Stability against breakup of charges (+4, −1, −1, −1) of masses (1, 1, 1, 1)

Four point charges move in continuous three-dimensional space, with H = Σ pᵢ²/2mᵢ + Σᵢ<ⱼ qᵢqⱼ/rᵢⱼ and ħ = 1. Particles 1 to 4 have charges +4, −1, −1, −1 and masses 1, 1, 1, 1. E is the bottom of the spectrum, at zero total momentum. No exclusion principle is imposed, as if identical particles were bosons or all had different internal states. Labels such as 12 name groups of particles. Is there a bound state, and by how much?

All bounds are rounded outwards (lower ones down, upper ones up). Percentages come from the printed numbers and, except the first trial function's, are rounded down.

By the HVZ theorem the continuum starts at the lowest breakup into two fragments. A trial energy proves binding only against lower bounds on those. A fragment with no attraction counts as 0, and a pair with attraction −g/r and ν = 1/mᵢ + 1/mⱼ has −g²/(2ν). Triples are bounded below by a verified local energy (Barta) or by their pairs. Upper bounds come from Gaussians or from their own breakups. Rounded outwards:
12, 13, 14: g = 4, ν = 2, energy −4
123, 124, 134: [−7.0772, −7.0569], at least 76% below its pair 12

The breakups, up to symmetry, are:
fragments | their charges | energy
123 + 4 | +2, −1 | [−7.0772, −7.0569]
12 + 34 | +3, −2 | −4
234 + 1 | −3, +4 | 0
The lowest is 123 + 4. If the lowest breakup has oppositely charged fragments, their 1/r tail binds them. Here every breakup is of that type. So the system is bound whatever a trial function gives.

A first trial function is exp(−Σ aᵢⱼrᵢⱼ²), with a₁₂ = a₁₃ = a₁₄ = 0.77 and the rest zero. Its kinetic energy is (3/2)Σaν ≈ (3/2)(3 × 0.77 × 2) ≈ 6.93. Each ⟨1/r⟩ is √(8/(πΩ)), where Ω is the pair's resistance in a network of conductances aᵢⱼ: Ω₁₂ = Ω₁₃ = Ω₁₄ = 1.299, Ω₂₃ = Ω₂₄ = Ω₃₄ = 2.597. The potential energy is −12 × 1.400 + 3 × 0.9902 ≈ −13.83. The total, about −6.90, is 2.5% short of −7.0772.

Sums of such Gaussians, symmetrized and with every aᵢⱼ locally optimized as a random search adds terms, under a growing cap on their widths, give in ball arithmetic the upper bounds U. Margins are relative, and rounded down.
Gaussians | U | margin below −7.0772 | below −7.0569 (no proof) | seconds
1 | −8.31 | 17.4% | 17.7% | 0.03
3 | −9.01 | 27.3% | 27.6% | 0.1
8 | −9.07 | 28.1% | 28.5% | 0.4
20 | −9.0841 | 28.3% | 28.7% | 1.3
60 | −9.0849 | 28.3% | 28.7% | 3.6
200 | −9.0849 | 28.3% | 28.7% | 16

U first passes −7.0772 with one Gaussian. The system is bound, by at least 2.00. A separate splitting of H into triples gives E ≥ −9.227, so the binding energy is at most 2.18.

In the last trial state (⟨1/r⟩ is rounded so as to raise the energy, and ⟨r⟩ is uncertified):
pairs | qᵢqⱼ | ⟨1/r⟩ | ⟨r⟩ | ⟨r⟩ of the pair alone
12, 13, 14 | −4 | 1.8084 | 0.846 | 0.750
23, 24, 34 | +1 | 1.1773 | 1.14 | –